A ground-state bootstrap for a spin-½ chain with XYY, YYX and YZY terms

Each site n ∈ ℤ has a spin ½, with Pauli matrices Xₙ, Yₙ, Zₙ, and

H = Σₙ [−XₙYₙ₊₁Yₙ₊₂ − YₙYₙ₊₁Xₙ₊₂ − 1.5 YₙZₙ₊₁Yₙ₊₂].

Without a trial state, bound ⟨XₙYₙ₊₁Yₙ₊₂⟩ and the energy per site, e, in every translation-invariant ground state.

Bounds are rounded outwards (lower ones down, upper ones up). Widths and percentages come from the printed bounds.

A ground state is stationary and no local operator A can lower its energy, so ⟨[H, A]⟩ = 0 and ⟨A†[H, A]⟩ ≥ 0. Here

[H, Xₙ] = 2i(Xₙ₋₂Yₙ₋₁Zₙ + 1.5Yₙ₋₂Zₙ₋₁Zₙ + Xₙ₋₁ZₙYₙ₊₁ − 1.5Yₙ₋₁YₙYₙ₊₁ + Yₙ₋₁ZₙXₙ₊₁ + ZₙYₙ₊₁Xₙ₊₂ + 1.5ZₙZₙ₊₁Yₙ₊₂),
[H, Yₙ] = 2i(−Yₙ₋₂Yₙ₋₁Zₙ + 1.5Yₙ₋₁XₙYₙ₊₁ − ZₙYₙ₊₁Yₙ₊₂),
[H, Zₙ] = 2i(−Xₙ₋₂Yₙ₋₁Xₙ + Yₙ₋₂Yₙ₋₁Yₙ − 1.5Yₙ₋₂Zₙ₋₁Xₙ − Xₙ₋₁XₙYₙ₊₁ − Yₙ₋₁XₙXₙ₊₁ − XₙYₙ₊₁Xₙ₊₂ − 1.5XₙZₙ₊₁Yₙ₊₂ + YₙYₙ₊₁Yₙ₊₂).

A semidefinite program over locally translation-invariant density matrices on four spins gives only ⟨XₙYₙ₊₁Yₙ₊₂⟩ ≥ −0.708. Each line adds one equation, or the real part of one inequality, rescaled and with its strings translated to the origin. It was picked for its gain and brevity, from up to 12 violated ones tried at that step. Its value at the previous optimum and the program's new bound follow.
- A = Z₁Y₂: ⟨8X₁Y₂Y₃ + 4Y₁Y₂X₃ + 3Y₁Z₂Y₃⟩ ≥ 0 (was −5.66), and now ⟨XₙYₙ₊₁Yₙ₊₂⟩ ≥ −0.476.
- A = X₁Y₂: ⟨2X₁Z₂ − 3Y₁Y₂ + 2Z₁X₃ + 2X₁Y₂Z₃Y₄ − 2X₁Z₂Y₃Y₄ + 3Y₁Z₂Z₃Y₄⟩ = 0 (was −1.52), and now ⟨XₙYₙ₊₁Yₙ₊₂⟩ ≥ −0.450.
- A = X₁Z₂ − 3iZ₁Y₂: ⟨9Y₁Y₂ + 6Z₁X₂ + 6X₁Z₃ − 78X₁Y₂Y₃ − 38Y₁Y₂X₃ − 36Y₁Z₂Y₃ − 6Y₁Y₂Z₃X₄ − 6Y₁Z₂Y₃X₄ − 9Y₁Z₂Z₃Y₄⟩ ≤ 0 (was 1.54), and now ⟨XₙYₙ₊₁Yₙ₊₂⟩ ≥ −0.448.
- A = Y₁: ⟨3Y₁X₂Y₃ − 2Y₁Y₂Z₃ − 2Z₁Y₂Y₃⟩ = 0 (was −0.46), and now ⟨XₙYₙ₊₁Yₙ₊₂⟩ ≥ −0.446.

Starting afresh from e ≤ 1.967:
- A = 2X₁ − Z₂ + iY₁X₂: ⟨4X₁ − 4X₁X₂Z₃ + 18X₁Y₂Y₃ − 8X₁Z₂X₃ + 20Y₁Y₂X₃ + 28Y₁Z₂Y₃ − 4Z₁X₂X₃ + 2Y₁Y₃X₄ + 3Y₁Z₃Y₄⟩ ≥ 0 (was −42.74), and now e ≤ 0.584.
- A = X₂ − iX₁Y₂: ⟨10X₁Y₂Y₃ + 4X₁Z₂X₃ + 15Y₁Z₂Y₃ + 4Z₁X₂X₃⟩ ≥ 0 (was −10.88), and now e ≤ 0.339.
- A = X₂ + iX₁Y₂ − 2iY₁Z₂: ⟨16X₁ − 8X₁X₂Z₃ − 26X₁Y₂Y₃ − 4X₁Z₂X₃ − 44Y₁Y₂X₃ − 27Y₁Z₂Y₃ + 4Z₁X₂X₃ + 8Y₁Y₃X₄ + 12Y₁Z₃Y₄ − 8Z₁Y₃Y₄⟩ ≤ 0 (was 33.87), and now e ≤ 0.142.
No short condition was found that clearly improves ⟨XₙYₙ₊₁Yₙ₊₂⟩ ≤ 0.708.

The state may be averaged over complex conjugation and over the Pauli strings that commute with H, which settles many equations. With the remaining ones that fit the window (for single strings A within it), and the inequalities of all A on k adjacent spins, the bounds are as follows. Widths are those of e, relative to the estimate |e| ≈ 1.73122 from the trial state below.

spins | k | equations | ⟨XₙYₙ₊₁Yₙ₊₂⟩ | e | width / |e| | time
3 | 1 | 1 | −1 to 1 | −2.501 to 0.001 | 145% | 0.07 s
4 | 2 | 5 | −0.419 to 0.708 | −1.967 to 0.001 | 114% | 0.1 s
5 | 3 | 22 | 0.029 to 0.560 | −1.869 to −1.135 | 42% | 2 s
6 | 3 | 92 | 0.076 to 0.523 | −1.777 to −1.151 | 36% | 23 s

A matrix-product state of bond dimension 32 has ⟨XₙYₙ₊₁Yₙ₊₂⟩ = 0.2403 and proves e ≤ −1.73122. On five spins:

conditions | ⟨XₙYₙ₊₁Yₙ₊₂⟩
equations only | −0.578 to 0.578
equations, k = 1 | −0.557 to 0.578
equations, k = 2 | −0.370 to 0.578
equations, k = 3 | 0.029 to 0.560
e ≤ −1.73122 only | 0.123 to 0.496
equations, k = 3, e ≤ −1.73122 | 0.184 to 0.467

The interval from commutators, of width 0.531, is 1.4 times wider than the one from the trial energy, of width 0.373. On five spins positivity alone gives e ≥ −1.869, and commutators add nothing to these digits. Without a trial state, the best bounds are 0.076 ≤ ⟨XₙYₙ₊₁Yₙ₊₂⟩ ≤ 0.523 and −1.777 ≤ e ≤ −1.151. They come from the first table's row for six spins. The programs' certificates are not printed.